The magnetization curve of the spin-1 Heisenberg branched chain

Each cell n ∈ ℤ has spins aₙ, bₙ and cₙ of length 1 (ħ = 1), and

H = H₀ − h Sᶻ_total, with H₀ = Σₙ [aₙ·cₙ + cₙ·aₙ₊₁ + 2 aₙ·bₙ].

Bound M, the ground state's Sᶻ per cell, for h ≥ 0.

Bounds on energies, M and h are rounded outwards (lower ones down, upper ones up). Widths come from the printed bounds.

Let e(h) be the ground-state energy per cell. At h = 3, the translates of

K = a₁·c₁ + c₁·a₂ + a₁·b₁ + a₂·b₂ − 1.5 aᶻ₁ − 1.5 aᶻ₂ − 1.5 bᶻ₁ − 1.5 bᶻ₂ − 3 cᶻ₁

add up to H. The lowest sectors of K begin at −8.4721 for total Sᶻ = 1 (45 states), −8.385 for 2 (30), −7.851 for 3 (15) and −6.697 for 4 (5). So e(3) ≥ −8.473.

Below, L ≤ e comes in the same way from clusters of up to seven spins, with optimized weights. These are separate certificates, which are not printed, and L(3) = −8.438 improves on the bound from K. A matrix-product state with ⟨H₀⟩ ≤ ε and magnetization m (both rounded safely) gives e ≤ U = ε − hm, rounded up. Reversing all spins shows that M ≥ 0 for h > 0. A ground state at h is a trial state at h′, so (h′ − h)M ≤ U(h) − L(h′), and the best h′ on each side gives the last column. A cluster certificate proves M = 3 for h > 6.001.

h | ε | m | U | L | proved M
0 | −5.4203 | 1 | −5.4203 | −5.45 | within ±1.01
0.5 | −5.4203 | 1 | −5.9203 | −5.9299 | 0.940 to 1.007
1 | −5.4203 | 1 | −6.4203 | −6.4276 | 0.980 to 1.009
1.5 | −5.4203 | 1 | −6.9203 | −6.9279 | 0.990 to 1.012
2 | −5.4203 | 1 | −7.4203 | −7.4298 | 0.993 to 1.018
2.5 | −5.4203 | 1 | −7.9203 | −7.933 | 0.995 to 1.036
3 | −5.4203 | 1 | −8.4203 | −8.438 | 0.99 to 1.19
3.5 | −4.4228 | 1.2983 | −8.9668 | −9.012 | 1.05 to 1.57
4 | −3.1462 | 1.6387 | −9.701 | −9.751 | 1.37 to 1.91
4.5 | −1.626 | 2 | −10.626 | −10.655 | 1.75 to 2.04
5 | −1.626 | 2 | −11.626 | −11.644 | 1.94 to 2.21
5.5 | 0.3563 | 2.3733 | −12.6968 | −12.727 | 2.10 to 2.61
6 | 4.00001 | 3 | −13.99999 | −14.00001 | 2.54 to 3
6.5 | 4 | 3 | −15.5 | −15.5 | 3

The trial energy −5.4203 − h exceeds L(0.5) by at most 0.0096 and L(3) by at most 0.0177, so 1 − 0.0096/(h − 0.5) ≤ M ≤ 1 + 0.0177/(3 − h) in between. For 0.75 ≤ h ≤ 2.25, this keeps M within 0.961 to 1.024, where 1 is 1/3 of saturation. The trial state at h = 0 has, averaged over n, ⟨aᶻₙ⟩ = −0.632, ⟨bᶻₙ⟩ = 0.744, ⟨cᶻₙ⟩ = 0.889, ⟨aₙ·cₙ⟩ = −1.075, ⟨cₙ·aₙ₊₁⟩ = −1.075 and ⟨aₙ·bₙ⟩ = −1.635.

The trial states stay at m ≈ 2 (2/3 of saturation) from h = 4.5 to 5, but with U − L up to 0.029 there, M is held only loosely. The trial state at h = 4.5 has, averaged over n, ⟨aᶻₙ⟩ = 0.306, ⟨bᶻₙ⟩ = 0.788, ⟨cᶻₙ⟩ = 0.906, ⟨aₙ·cₙ⟩ = −0.156, ⟨cₙ·aₙ₊₁⟩ = −0.156 and ⟨aₙ·bₙ⟩ = −0.657.

At h = 1.5, the rows 0.5 and 3 give (−5.9299 + 6.9203)/1 ≤ M ≤ (−6.9203 + 8.438)/1.5. That interval depends on the cluster (a run of sites in the order a₁, b₁, c₁, a₂, …) as follows.

best of up to three clusters of each length, by the sum of both L | L(0.5) | L(3) | M(1.5) | width, as a part of saturation | time
c₁…c₂ | −6.021 | −8.792 | 0.89 to 1.25 | 12% | 0.05 s
c₁…a₃ | −5.97 | −8.481 | 0.950 to 1.041 | 3.0% | 0.2 s
a₁…c₂ | −5.964 | −8.457 | 0.956 to 1.025 | 2.3% | 0.4 s
first table (up to 7 spins) | −5.9299 | −8.438 | 0.990 to 1.012 | 0.73% | 0.7 s

The rounded table can't prove an exactly flat plateau, but it limits how wide one can be. A state of magnetization M has ⟨H₀⟩ ≥ L + hM for every row of the first table. To be a ground state it must lie at or below every trial energy, which is possible only between the fields listed here for chosen values of M.

M | ⟨H₀⟩ ≥ | lowest h | highest h
0 | −5.45 | 0 | (−5.4203 + 5.45)/1 ≤ 0.03
1 | −5.4276 | 0 | (−4.4228 + 5.4276)/(1.2983 − 1) ≤ 3.37
2 | −1.644 | (−1.644 + 3.1462)/(2 − 1.6387) ≥ 4.15 | (0.3563 + 1.644)/(2.3733 − 2) ≤ 5.36